How much charge puts FN¹⁵⁺'s 3dδ level at −8?

An electron in ℝ³ has H = −½Δ − λ(9/r_A + 7/r_B) in atomic units, with A and B fixed 0.25 apart. 3dδ is the lowest level with axial angular momentum 2. We enclose the coupling λ at which its energy is −8.

Bounds are rounded outwards (lower ones down, upper ones up), and the denominator ⟨P·WP⟩ is rounded down. Gaps come from the printed bounds.

Put ξ = (r_A+r_B)/0.25, η = (r_B−r_A)/0.25 and ψ = (x+iy)²e^(−0.5ξ)P(ξ,η), with AB along z. Times 2r_Ar_B, the equation becomes LP = λWP, with W = 4ξ + 0.5η ≥ 3.5 and
LP = −(ξ²−1)(P_ξξ − P_ξ) − 6ξ(P_ξ − 0.5P) − (1−η²)(P_ηη − 0.25P) + 6ηP_η.
L is symmetric for the weight [(ξ²−1)(1−η²)]²e^(−ξ), under which ξ and η are independent, with ⟨ξ⟩ = 37/7, ⟨ξ²⟩ = 229/7, ⟨ξ³⟩ = 1633/7, ⟨ξ⁴⟩ = 13219/7, ⟨η²⟩ = 1/7, ⟨η⁴⟩ = 1/21 and ⟨η⁶⟩ = 5/231.

λ is the lowest eigenvalue of this problem, and Temple's bound needs a floor ρ under the second. The values of 1/λ are the eigenvalues of the attraction relative to −½Δ + 8. For one charge Z they are (1/4)Z times 1/3 (once), 1/4, 1/5, …, from hydrogen's levels at m = 2. By Weyl's inequality, the sum's second is at most A's second plus B's first. So 1/λ₂ ≤ (9/4)(1/4) + (7/4)(1/3), and ρ = 48/55 will do. Adding the two top ones already gives λ ≥ 3/4.

L acts as
L(1) = 0.25 + 3ξ − 0.25η²,
L(η) = 6.25η + 3ξη − 0.25η³,
L(ξ) = −1 − 5.75ξ + 4ξ² − 0.25ξη²,
so P = 150 + ξ + 9η has LP = 36.5 + 444.25ξ + 56.25η + 4ξ² + 27ξη − 37.5η² − 0.25ξη² − 2.25η³ and WP = 600ξ + 75η + 4ξ² + 36.5ξη + 4.5η².
Then ⟨P·LP⟩/⟨P·WP⟩ ≈ 392383.22/516348.87, the mean, is between 0.759918 and 0.759919, so λ ≤ 0.759919. The residual f = LP − 0.76WP is
36.5 − 11.75ξ − 0.75η + 0.96ξ² − 0.74ξη − 40.92η² − 0.25ξη² − 2.25η³.
Averaged over η, f² is about 985.60 − 721.69ξ + 197.84ξ² − 22.629ξ³ + 0.92160ξ⁴, and its exact coefficients give ⟨f²⟩ ≤ 105. The variance is at most ⟨f²/W⟩/⟨P·WP⟩, and W ≥ 3.5 puts that under 105/(3.5×516348.87) ≤ 5.82×10⁻⁵. Temple's bound, mean − variance/(ρ − mean), is λ ≥ 0.759918 − 5.82×10⁻⁵/(48/55 − 0.759919) ≥ 0.75940.

Goerisch's device recovers what W ≥ 3.5 wastes: for any polynomial w, ⟨f²/W⟩ ≤ 2⟨fw⟩ − ⟨Ww²⟩ + ⟨(f−Ww)²⟩/3.5. From 30.0 at w = 0, the best w of degrees (0,1) in ξ and η gives 28.7 (λ ≥ 0.759425), (1,2) gives 12.4 (λ ≥ 0.759705), (1,4) gives 12.4 (λ ≥ 0.759705), (2,6) gives 7.30 (λ ≥ 0.759792) and (4,8) gives 5.41 (λ ≥ 0.759825).

At w = 0, dropping any term but the 150 from 150 + ξ + 9η leaves [0.7571, 0.7601] without 9η and [0.7588, 0.7600] without ξ.

Lehmann's method maximizes Temple's bound over all P of given degrees in ξ and η, still with ρ = 48/55. The small w has the same degrees as P, and the large w, which the gap refers to, one more in ξ and two more in η. Each row raises whichever degree turns out to help more.
degrees | λ ≥ (small w) | λ ≥ (large w) | λ ≤ | gap/λ | time
(0,0) | 0.75668 | 0.75922 | 0.76014 | 0.12% | 2 ms
(0,1) | 0.75897 | 0.75961 | 0.75998 | 0.049% | 3 ms
(1,1) | 0.75952 | 0.75979 | 0.75992 | 0.017% | 7 ms
(2,1) | 0.759629 | 0.759841 | 0.759912 | 0.0093% | 10 ms
(2,2) | 0.759860 | 0.759881 | 0.759905 | 0.0032% | 30 ms
(3,2) | 0.7598889 | 0.7598955 | 0.7599038 | 0.0011% | 40 ms
(4,2) | 0.7598977 | 0.7599002 | 0.7599036 | 0.00045% | 60 ms
(5,2) | 0.7599008 | 0.7599020 | 0.7599035 | 0.00020% | 90 ms

By scaling, charges 9 and 7 at the distance 0.25λ have the energy (−8)/λ². By the virial theorem, distance times energy falls as they part, so FN¹⁵⁺ at 0.25 has 3dδ below (−8)/0.759904 ≤ −10.52.